Young-diagram inequalities for an SU(3) strip with five sites, one triangle and one pendant site per cell

For each n ∈ ℤ, the sites aₙ, bₙ, cₙ, dₙ and fₙ have three states (colours), P swaps two sites, and

H = Σₙ [P(aₙ, bₙ) + P(aₙ, cₙ) + P(aₙ, dₙ) + P(dₙ, aₙ₊₁) + P(bₙ, cₙ) + P(dₙ, fₙ)].

Bound the ground-state energy per cell, e, in exact rationals.

Bounds and percentage ranges are rounded outwards (lower ends down, upper ends up), but values after ≈ are rounded to the nearest. The gap and percentages come from the printed bounds.

Averaged over n, let x = ⟨P(aₙ, bₙ) + P(aₙ, cₙ)⟩/2, y = ⟨P(aₙ, dₙ) + P(dₙ, aₙ₊₁)⟩/2, z = ⟨P(bₙ, cₙ)⟩ and u = ⟨P(dₙ, fₙ)⟩, so that e = 2x + 2y + z + u. A block here is two groups of sites, with one coupling inside each and one between them. The sum P(A) of all swaps in a group equals Σ(column − row) over the boxes of its Young diagram, which has at most three rows and is written by row lengths. The swaps across are P(A; B) = P(A ∪ B) − P(A) − P(B), and α⊗β → γ gives the diagrams of A, B and A ∪ B. A block's lowest level, averaged over its images under the lattice's symmetries, is a linear inequality on the means, and a linear program combines these.

Single bonds give x ≥ −1, y ≥ −1, z ≥ −1 and u ≥ −1, so e ≥ −2 − 2 − 1 − 1 = −6. Such blocks of three gain nothing in x, y, z and u alone.

Blocks of four sites:
- P(b₁, c₁, d₁; a₁) is least for [21]⊗[1] → [211], at −2 − 0 = −2, so 2x + y ≥ −2 (the last optimum had −3).
- P(a₁, f₁, a₂; d₁) is least for [21]⊗[1] → [211], at −2 − 0 = −2, so 2y + u ≥ −2 (was −3).
Then e = (2x + y) + (1/2)(2y + u) + z + (1/2)u ≥ −2 − 1 − 1 − 1/2 = −9/2 = −4.5. An optimal point is x = −3/4, y = −1/2, z = −1, u = −1.

Blocks of five sites:
- P(d₁, b₂, c₂, d₂; a₂) is least for [22]⊗[1] → [221], at −2 − 0 = −2, tied with [31]⊗[1] → [311], so x + y ≥ −1 (was −5/4).
Then e = 2(x + y) + z + u ≥ −2 − 1 − 1 = −4. An optimal point is x = −1/2, y = −1/2, z = −1, u = −1. Such blocks of six gain nothing in x, y, z and u alone.

All two-group blocks of up to six among seven consecutive sites (ordered a₁, b₁, c₁, d₁, f₁, a₂, …), with 16 unknowns, stay at −4.

From above, take products of antisymmetrized blocks. A swap is −1 inside one, and between blocks its mean is the chance of equal colours. Periods of 1 and 2 cells were searched.
- Single sites, repeated every cell: give colour 1 to a₁, f₁, colour 2 to b₁, d₁ and colour 3 to c₁. Then x = 0, y = 0, z = 0 and u = 0, so e ≤ 0.
- Pairs, repeated every cell: antisymmetrize b₁c₁ in colours {1, 2} and d₁f₁ in colours {1, 2}; give colour 3 to a₁. Then x = 0, y = 0, z = −1 and u = −1, so e ≤ −2.
- Up to three sites, repeated every cell: antisymmetrize a₁b₁c₁ in a singlet and d₁f₁ in colours {1, 2}. Then x = −1, y = 1/3, z = −1 and u = −1, so e ≤ −10/3 ≈ −3.3333.

Numerically, weighted clusters of 9 sites certify e ≥ −3.891 (0.4 s for the best cluster tried), and a matrix-product state of bond dimension 32 certifies e ≤ −3.813 (2 s). The gap between the rational bounds −4 and −10/3 is 0.667, about 11% of the best upper bound's depth below the infinite-temperature energy of 2. By the numerical bounds, the rational lower bound's own error is 16 to 29% of that gap.

The matrix-product state has x = −0.818, y = −0.132, z = −1.000 and u = −0.912 (uncertified). Its excess over −4, which includes its own error, is the sum of each inequality's slack times its multiplier:

inequality | slack | multiplier | product
x + y ≥ −1 | 0.050 | 2 | 0.100
z ≥ −1 | 0.000 | 1 | 0.000
u ≥ −1 | 0.088 | 1 | 0.088

These products, from the rounded means, add up to 0.188.